A two-dimensional donor with Rashba coupling

In effective atomic units, H = ½p² + ½(σ_xp_y − σ_yp_x) − 1/r, with Pauli matrices σ. Enclose E, the second level with J_z = L_z + σ_z/2 = 1/2, in the 2D continuum.

Bounds are rounded outwards (lower ones down, upper ones up), and each ε up to which W ≥ 0 is proved is rounded down. Gaps and percentages come from the printed numbers.

Without the attraction, H₀ has the lowest band ½p² − √((½p_y)² + (½p_x)²). Its minimum is at |p| = 0.5, where the energy is E₀ = −0.5²/2 = −0.125.

Giving 0.285p² to the attraction puts its second level in this sector, n = 3/2, at −(2/9)/0.57. Then the band of H₀ − 0.285p² starts at −0.5²/0.86 = −25/86. Together, E ≥ −0.6806.

To prove E ≥ ε, show that H − ε has at most one negative eigenvalue. For a share t of the kinetic energy, write H − ε = [t(p² + λ²)/2 − 1/r] + W. The bracket is diagonal in the Sturmians, which are Coulomb functions with the common exponent λ and ⟨1/r⟩ = 1. Its entries are tλn − 1, with n = radial nodes + |m| + ½, so only the first few are negative. If W ≥ 0, then W ≥ WP(PWP)⁻¹PW for any projector P (Aronszajn), and with P on a few Sturmians that leaves a finite matrix.

Now P takes all Sturmians with n ≤ N. The upper bound is Rayleigh–Ritz's in the same shells, with its own λ, and both are checked in interval arithmetic.
N | functions | λ | t | lower | upper | gap/binding | seconds, given λ
3/2 | 3 | 1 | 0.5 | −0.501 | −0.22 | 0.98 | 0.007
5/2 | 5 | 0.95 | 0.45 | −0.434 | −0.383 | 0.18 | 0.008
9/2 | 9 | 0.95 | 0.426 | −0.41088 | −0.40940 | 0.0052 | 0.009
13/2 | 13 | 0.95 | 0.426 | −0.4103007 | −0.410271 | 1.0e-4 | 0.009
19/2 | 19 | 0.95 | 0.42 | −0.410290691 | −0.410290630 | 2.1e-7 | 0.008
The binding energy obeys 0.285290630 ≤ E₀ − E ≤ 0.285290691, and relative gaps use its lower end. The earlier lower bound falls short of the best upper one by 95% (shared kinetic energy).

At N = 13/2 and λ = 0.95, a small t leaves more Sturmians with tλn < 1, and a large t makes W ≥ 0 fail sooner:
t | 1/(tλ) | W ≥ 0 is proved up to ε = | lower
0.04 | 26.3 | −0.1483 | none found
0.1 | 10.5 | −0.1841 | none found
0.2 | 5.26 | −0.2465 | −0.41046
0.426 | 2.47 | −0.4101 | −0.4103007
0.71 | 1.48 | −0.7515 | −0.752

The best Ritz function's moments (uncertified) are ⟨1/r⟩ ≈ 0.496, ⟨r⟩ ≈ 2.90, ⟨σ_xp_y − σ_yp_x⟩ ≈ −0.650 and ⟨σ_z⟩ ≈ 0.300. The weights of abs(m) = 0 and 1 are 0.6501 and 0.3499.

Other levels, bounded the same way:
sector | level | lower | upper | level − E ≥ | ≤
J_z = 3/2 | 1 | −0.50927 | −0.50923 | −0.09898 | −0.09893
J_z = 5/2 | 1 | −0.33548 | −0.33547 | 0.07481 | 0.07483
J_z = 1/2 | 1 | −2.23991 | −2.23990 | −1.82962 | −1.82960

Varying a factor on the coupling:
factor | E₀ | binding at least | at most
0.3 | −0.01125 | 0.23227 | 0.23229
0.7 | −0.06125 | 0.26193 | 0.26194
1 | −0.125 | 0.28529 | 0.28530
1.4 | −0.245 | 0.31321 | 0.31323